Choosing moments to bound the energy of a C₁₂H₁₂ non-Kekulé diradical with one square in the Pariser–Parr–Pople model

The molecule is C₁₂H₁₂, with the SMILES [CH2]C(=C)C1=CC(C([CH2])=C)=C1C=C. Its 12 carbons, numbered in that order, have one π orbital each, and the 12 bonds are 1–2–3, 4–5–6–7–8, 10–11–12, 2–4, 4–10, 6–10 and 7–9. The Hamiltonian is H = −t Σ hᵢⱼ + U Σ nᵢ↑nᵢ↓ + Σ Vᵢⱼ(nᵢ − 1)(nⱼ − 1), where hᵢⱼ = Σσ (c†ᵢσ cⱼσ + h.c.) hops along a bond. Here t = 2.4 eV and U = 11.13 eV. The geometry is idealized as flat, with bonds of 1.4 Å, regular rings, radial bonds from the rings and 120° angles in the chains; 1–2–4–5, 5–6–7–9 and 4–10–11–12 are trans. The last sum has each pair of atoms once. At r Å apart, Vᵢⱼ is the Mataga–Nishimoto form U/(1 + Ur/14.4) rounded to 0.01 eV, which at the shortest distances gives 5.35 eV at 1.40 Å, 4.40 eV at 1.98 Å and 3.87 eV at 2.425 Å.

E₀ is the lowest energy of this finite lattice model with 12 π electrons. Which of 12 families of constraints raise a lower bound on it most?

Bounds are rounded outwards (lower ones down, upper ones up), and in the table of candidates, shares between 1.5% and 2% are rounded down. Unless stated otherwise, gaps and percentages come from the printed numbers.

The Hückel levels are ±5.879, ±4.157, ±3.394, ±2.400 and 0 (four times) eV, so 12 free electrons leave an open shell, with four in the four orbitals at 0 eV, at a total of −31.66 eV. With the interaction, the best determinant found, with Sᶻ = 1, gives E₀ ≤ −18.084 eV, and a Lanczos vector of spin 1 over 853,776 determinants gives E₀ ≤ −19.624 eV. Their difference, 1.540 eV, serves as the correlation energy.

A ground state makes the matrix ⟨A†B⟩ positive semidefinite for A, B in any list of operators, and has ⟨A†(Σnᵢ − 12)⟩ = 0, so the least ⟨H⟩ under these conditions is a lower bound. The first list has 1, cᵢσ, nᵢ, nᵢ↑nᵢ↓, cᵢ↑cᵢ↓, the spins Sᵢ and their adjoints. Averaging over spin rotations and particle–hole conjugation leaves 311 unknown moments, and the bound is −31.660 eV, which up to rounding is no better than dropping the interaction. No state has the optimal moments found. They make atom 2 empty, single and double with probabilities p₀ = 0.000, p₁ = 1.000 and p₂ = 0.000, for which Cauchy–Schwarz limits √(⟨h₁₂⟩² + ⟨h₂₃⟩² + ⟨h₂₄⟩²) to √(8p₁)(√p₀ + √p₂) = 0.00, yet they have √(1.253² + 1.253² + 0.867²) = 1.97.

At atom 2 the equations of motion are
  [c₂↑, H] = −2.4c₁↑ − 2.4c₃↑ − 2.4c₄↑ + 11.13n₂↓c₂↑ + φc₂↑,
  [n₂↓c₂↑, H] = 11.13n₂↓c₂↑ + φn₂↓c₂↑ − 2.4(n₂↓c₁↑ − S⁻₂c₁↓ + c†₁↓c₂↑c₂↓) − 2.4(n₂↓c₃↑ − S⁻₂c₃↓ + c†₃↓c₂↑c₂↓) − 2.4(n₂↓c₄↑ − S⁻₂c₄↓ + c†₄↓c₂↑c₂↓),
where φ = 5.35(n₁ − 1) + 5.35(n₃ − 1) + 5.35(n₄ − 1) + 3.71(n₅ − 1) + … is the potential of the other atoms.
They suggest some of these 12 candidates, each taken together with adjoints, spin-rotated images and i ↔ j:
- Hubbard operators: nᵢ↓cᵢ↑ on the 12 atoms
- bond hops: c†ᵢσ cⱼσ′ on the 12 bonds
- bond pairs: cᵢσ cⱼσ′ on the 12 bonds
- spin-dressed electrons: Sᶻᵢcⱼ↑ + S⁻ᵢcⱼ↓ on the 12 bonds
- charge-dressed electrons: nᵢcⱼ↑ on the 12 bonds
- pair-dressed holes: c†ⱼ↓cᵢ↑cᵢ↓ on the 12 bonds
- electron triples: cᵢ↑cᵢ↓cⱼ↑ on the 12 bonds
- spin-dressed Hubbard operators: Sᶻᵢ(nⱼ↓ − ½)cⱼ↑ + S⁻ᵢ(nⱼ↑ − ½)cⱼ↓ on the 12 bonds
- distant spin dressings: Sᶻᵢcₖ↑ + S⁻ᵢcₖ↓ on the 15 pairs i, k two bonds apart
- distant charge dressings: nᵢcₖ↑ on the 15 pairs i, k two bonds apart
- two-site density matrices: ρ ⪰ 0 on the 12 bonds
- three-site density matrices: ρ ⪰ 0 on the 17 connected triples

Each round tries every candidate left. The table gives the share of the remaining gap that it closes, and the best is kept. A row ends when its family is kept. We stop after six rounds. Figures for sets whose bounds aren't printed use unrounded values.

candidate | round 1 | round 2 | round 3 | round 4 | round 5 | round 6
Hubbard operators | 67% | 27% | 41% | 16%
bond hops | 71%
bond pairs | 38% | 17% | 43% | 11% | 4% | 1%
spin-dressed electrons | 0% | 43%
charge-dressed electrons | 49% | 7% | 27% | 6% | 12%
pair-dressed holes | 38% | 7% | 31% | 6% | 10% | 10%
electron triples | 0% | 14% | 20% | 3% | 1% | 0%
spin-dressed Hubbard operators | 0% | 0% | 4% | 6% | 10% | 9%
distant spin dressings | 0% | 3% | 3% | 2% | 9% | 14%
distant charge dressings | 0% | 0% | 0.1% | 3% | 12% | 12%
two-site density matrices | 29% | 1.5% | 16% | 0% | 0% | 0%
three-site density matrices | 58% | 30% | 58%

round | added | moments | largest block | seconds for the kept set | E₀ ≥ | gap/correlation energy
1 | bond hops | 676 | 25 | 0.7 | −23.071 | 224%
2 | spin-dressed electrons | 906 | 36 | 1.1 | −21.579 | 127%
3 | three-site density matrices | 1395 | 36 | 5.2 | −20.443 | 53%
4 | Hubbard operators | 1536 | 48 | 6.0 | −20.312 | 45%
5 | charge-dressed electrons | 2002 | 72 | 10 | −20.228 | 39%
6 | distant spin dressings | 2974 | 102 | 26 | −20.145 | 34%

The spin-dressed electrons work together with the bond hops: they raise the bound by under 0.001 eV in round 1, but by 1.492 eV in round 2. Once the bond hops are in, the gain from Hubbard operators falls from 8.046 eV to 0.947 eV. Leaving one family out of the final set multiplies its gap by 1.93 (bond hops), 1.95 (spin-dressed electrons), 1.28 (three-site density matrices), 1.43 (Hubbard operators), 1.20 (charge-dressed electrons) and 1.16 (distant spin dressings).

Here are some uncertified moments of the optima found, beside the trial state's. Some spin correlations are left out.

moment | round 1 | round 2 | round 6 | trial state
⟨n₁↑n₁↓⟩ | 0.082 | 0.081 | 0.083 | 0.083
⟨n₂↑n₂↓⟩ | 0.140 | 0.147 | 0.168 | 0.170
⟨n₃↑n₃↓⟩ | 0.082 | 0.081 | 0.082 | 0.083
⟨n₄↑n₄↓⟩ | 0.108 | 0.118 | 0.140 | 0.139
⟨n₅↑n₅↓⟩ | 0.083 | 0.102 | 0.113 | 0.115
⟨h₁₂⟩ | 1.158 | 1.115 | 1.105 | 1.122
⟨h₂₃⟩ | 1.158 | 1.116 | 1.104 | 1.122
⟨h₂₄⟩ | 0.903 | 0.874 | 0.839 | 0.781
⟨h₄₅⟩ | 1.027 | 0.970 | 0.935 | 0.930
⟨h₄,₁₀⟩ | 0.951 | 0.874 | 0.803 | 0.771
⟨S₁·S₂⟩ | – | −0.271 | −0.272 | −0.281
⟨S₂·S₃⟩ | – | −0.271 | −0.272 | −0.281
⟨S₂·S₄⟩ | – | −0.160 | −0.153 | −0.135
⟨S₄·S₅⟩ | – | −0.206 | −0.292 | −0.280

The mean occupations per one-electron orbital, each rounded on its own, are:

level | round 1 | round 2 | round 6 | trial state
−5.879 | 1.984 | 1.966 | 1.945 | 1.940
−4.157 | 1.969 | 1.927 | 1.911 | 1.901
−3.394 | 1.961 | 1.904 | 1.883 | 1.876
−2.400 | 1.972 | 1.898 | 1.842 | 1.810
0.000 | 1.000 | 1.000 | 1.000 | 1.000
2.400 | 0.028 | 0.102 | 0.158 | 0.190
3.394 | 0.039 | 0.096 | 0.117 | 0.124
4.157 | 0.031 | 0.073 | 0.089 | 0.099
5.879 | 0.016 | 0.034 | 0.055 | 0.060

With the multipliers checked in interval arithmetic, the families kept give −20.145 ≤ E₀ ≤ −19.624 eV. For the plain Hubbard model on the same graph, in units of t, here is the bracket with the first list and Hubbard operators, and the share of it that one more family closes.

model | Hubbard, U = 1t | Hubbard, U = 2t | Hubbard, U = 4t
E₀ ≤ | −10.882 | −8.993 | −6.332
E₀ ≥ | −11.359 | −9.842 | −7.585
bond hops | 1% | 4% | 8%
bond pairs | 0% | 0% | 0%
spin-dressed electrons | 70% | 66% | 60%
charge-dressed electrons | 10% | 13% | 16%
pair-dressed holes | 9% | 8% | 7%
electron triples | 0% | 0% | 0%
spin-dressed Hubbard operators | 10% | 16% | 25%
distant spin dressings | 62% | 53% | 40%
distant charge dressings | 20% | 13% | 7%
two-site density matrices | 0% | 0% | 0%
three-site density matrices | 33% | 32% | 31%